NH⁷⁺ at a bond length of 1, 5gδ state: a lower bound for an excited state, by cutting at its nodes

An electron moves around two fixed nuclei on the z axis: A, of charge 7, at z = −0.5, and B, of charge 1, at z = 0.5. Its distances are a from A and b from B. In atomic units, without the constant Coulomb energy between A and B,
  H = −∇²/2 + V, with V = −7/a − 1/b.
Use the prolate spheroidal coordinates λ = a + b and μ = a − b, and let p = λ² − μ², so that λ ≥ 1, −1 ≤ μ ≤ 1 and V = 12μ/p − 16λ/p. The eigenfunctions with angular momentum 2 about the axis can be taken to be (x + iy)² times a function of λ times a function of μ. E is the energy of the one with no nodes in λ and two nodes in μ, named here by its united-atom limit. Numerically, E ≈ −1.28365 (computed). The task is to prove E ≥ −1.2844 without a basis set.

With the factor (x + iy)² taken out, 0.5p(H + 1.2844) acts as the sum of
  L = −(λ² − 1)∂²/∂λ² − 6λ∂/∂λ + 0.6422λ² − 8λ and
  M = −(1 − μ²)∂²/∂μ² + 6μ∂/∂μ + 6μ − 0.6422μ².
Let F be L's eigenvalue with no nodes, and G be M's with two nodes. If −1.2844 is replaced by a higher energy, F + G falls, because p > 0, and it vanishes at E. So the claim is that F + G ≥ 0. Numerically F ≈ −13.8212 and G ≈ 13.8344, so the two lower bounds can afford to lose 0.0132 between them.

To bound an eigenvalue with n nodes, cut the range at any n points. Vanishing there is n conditions, so by the min–max principle the eigenvalue is at least the lowest of the pieces' own lowest eigenvalues, for functions that vanish at the cuts. Nothing is lost if the cuts are at the true nodes. By Barta's inequality, a piece's lowest eigenvalue is at least the infimum of w = Lφ/φ, or Mφ/φ, for any smooth φ that is positive inside it. Take φ to be exp(−S) times a factor that vanishes at the cuts, with separate coefficients in S on each piece. Each round works on one variable, and first tries moving its cuts, if any are free to move. If there are none, or that wins back too little of the loss, it adds a term instead. The terms to try are drawn at random from a short list, with some constants sized from the computed mean of λ. They are judged by the total over the pieces, since moving the cuts can share out a gain. Optimized values are only computed. The losses come from the printed numbers, as does the final percentage, which is rounded up.

λ needs no cut.
On λ ≥ 1, with φ = exp(−αλ),
  w = −α²(λ² − 1) + (6α − 8)λ + 0.6422λ².
The best choice is α ≈ 0.489, for which inf w ≈ −15.68.

First cut μ at the nodes of the united atom's spherical harmonic, μ = −0.38 and 0.38. With only μ in S, some piece has no bound (computed), so include μ² too.
On −1 ≤ μ ≤ −0.38, with φ = (−0.38 − μ) exp(−αμ − βμ²),
  w = 2β(1 − μ²) + (6 − 6α)μ − (12β + 0.6422)μ² − 2α(1 − μ²)/(−0.38 − μ) − 6μ/(−0.38 − μ) − 4βμ(1 − μ²)/(−0.38 − μ) − (1 − μ²)(α + 2βμ)².
The best choice is α ≈ 1.36 and β ≈ 0.162, for which inf w ≈ 9.3.
On −0.38 ≤ μ ≤ 0.38, with φ = (0.38 + μ)(0.38 − μ) exp(−αμ − βμ²),
  w = 2β(1 − μ²) + (6 − 6α)μ − (12β + 0.6422)μ² − (14μ² − 2)/((0.38 + μ)(0.38 − μ)) − 4αμ(1 − μ²)/((0.38 + μ)(0.38 − μ)) − 8βμ²(1 − μ²)/((0.38 + μ)(0.38 − μ)) − (1 − μ²)(α + 2βμ)².
The best choice is α ≈ 0.122 and β ≈ −0.183, for which inf w ≈ 13.4.
On 0.38 ≤ μ ≤ 1, with φ = (μ − 0.38) exp(−αμ − βμ²),
  w = 2β(1 − μ²) + (6 − 6α)μ − (12β + 0.6422)μ² + 2α(1 − μ²)/(μ − 0.38) + 6μ/(μ − 0.38) + 4βμ(1 − μ²)/(μ − 0.38) − (1 − μ²)(α + 2βμ)².
The best choice is α ≈ −1.42 and β ≈ 0.469, for which inf w ≈ 17.9.

Round 1. The bounds lose 1.9 on F and 4.5 on G, so work on G. The lowest piece is −1 ≤ μ ≤ −0.38. A piece's level rises as it shrinks, so adjust the cuts numerically, towards equal bounds. Rounded, the new cuts are at μ = −0.496 and 0.242, and inf w on the pieces is 13.756, 13.735 and 13.730.

Round 2. The bounds lose 1.9 on F and 0.10 on G, so work on F. The best S is about 0.5λ, for which w is −5.6, −10.7, −15.6, 5.9 and 190.4 at λ = 1.3, 2.8, 6, 13.8 and 29.3. Try another term in S:
  term | inf w
  1/(1 + λ) | −14.305
  λ² | not tried, as it would send w to −∞ for large λ
  1/λ | −15.116
  1/(5 + λ) | −13.966
  λ³ | not tried, as it would send w to −∞ for large λ
Keep 1/(5 + λ), so that S = αλ + β/(5 + λ).

Round 3. The bounds lose 0.14 on F and 0.10 on G, so work on F. The best S is about 0.7513λ + 32.6/(5 + λ), for which w is −9.68, −13.12, −13.95, −13.96 and −3.45 at λ = 1.3, 2.8, 6, 13.8 and 29.3. Try another term in S:
  term | inf w
  λ³ | not tried, as it would send w to −∞ for large λ
  1/(1 + λ) | −13.8448
  ln(λ) | −13.8235
  ln(1 + λ) | −13.9645
Keep ln(λ), so that S = αλ + β/(5 + λ) + γ ln(λ).

Round 4. The bounds lose 0.0023 on F and 0.10 on G, so work on G. An attempt to move the cuts gains little. The piece whose bound is furthest below its own computed level is 0.242 ≤ μ ≤ 1, where the best S is about −0.656μ + 0.29μ², for which w is 23.04, 13.93, 13.75, 13.86 and 13.81 at μ = 0.28, 0.45, 0.62, 0.79 and 0.94. Try another term in S:
  term | inf w on each piece
  μ⁴ | 13.839, 13.735, 13.852
  μ³ | 13.842, 13.735, 13.862
  ln(1 + μ²) | 13.848, 13.735, 13.871
  1/(2 + μ) | 13.834, 13.735, 13.872
Keep ln(1 + μ²), which has the highest total, so that S = αμ + βμ² + γ ln(1 + μ²).

Round 5. The bounds lose 0.0023 on F and 0.099 on G, so work on G. The lowest piece is −0.496 ≤ μ ≤ 0.242. A piece's level rises as it shrinks, so adjust the cuts numerically, towards equal bounds. Rounded, the new cuts are at μ = −0.49562 and 0.24038, and inf w on the pieces is 13.8292, 13.8295 and 13.8294.

The bounds are now about −13.8235 and 13.8292, whose sum is safely positive. So it is enough to prove F ≥ −13.826 and G ≥ 13.826. On each piece, try subsets of the terms, and keep the fewest that leave room for rounding. Round their coefficients one at a time, optimizing the rest again. With these rounded coefficients, each piece's inequality is one for a polynomial on an interval, and is proved by Bernstein subdivision:
  λ ≥ 1: φ = exp(−S) with S = 0.7922λ + 3/(5 + λ) − 1.74 ln(λ) gives w ≥ −13.826
  −1 ≤ μ ≤ −0.49562: φ = (−0.49562 − μ) exp(−S) with S = 3.133μ + 0.3μ² + 1.1 ln(1 + μ²) gives w ≥ 13.826
  −0.49562 ≤ μ ≤ 0.24038: φ = (0.24038 − μ)(0.49562 + μ) exp(−S) with S = 0.5995μ − 0.013μ² gives w ≥ 13.826
  0.24038 ≤ μ ≤ 1: φ = (μ − 0.24038) exp(−S) with S = −1.084μ + 0.19μ² + 0.6 ln(1 + μ²) gives w ≥ 13.826
Hence F + G ≥ 0, and E ≥ −1.2844, which is within 0.059% of the computed E.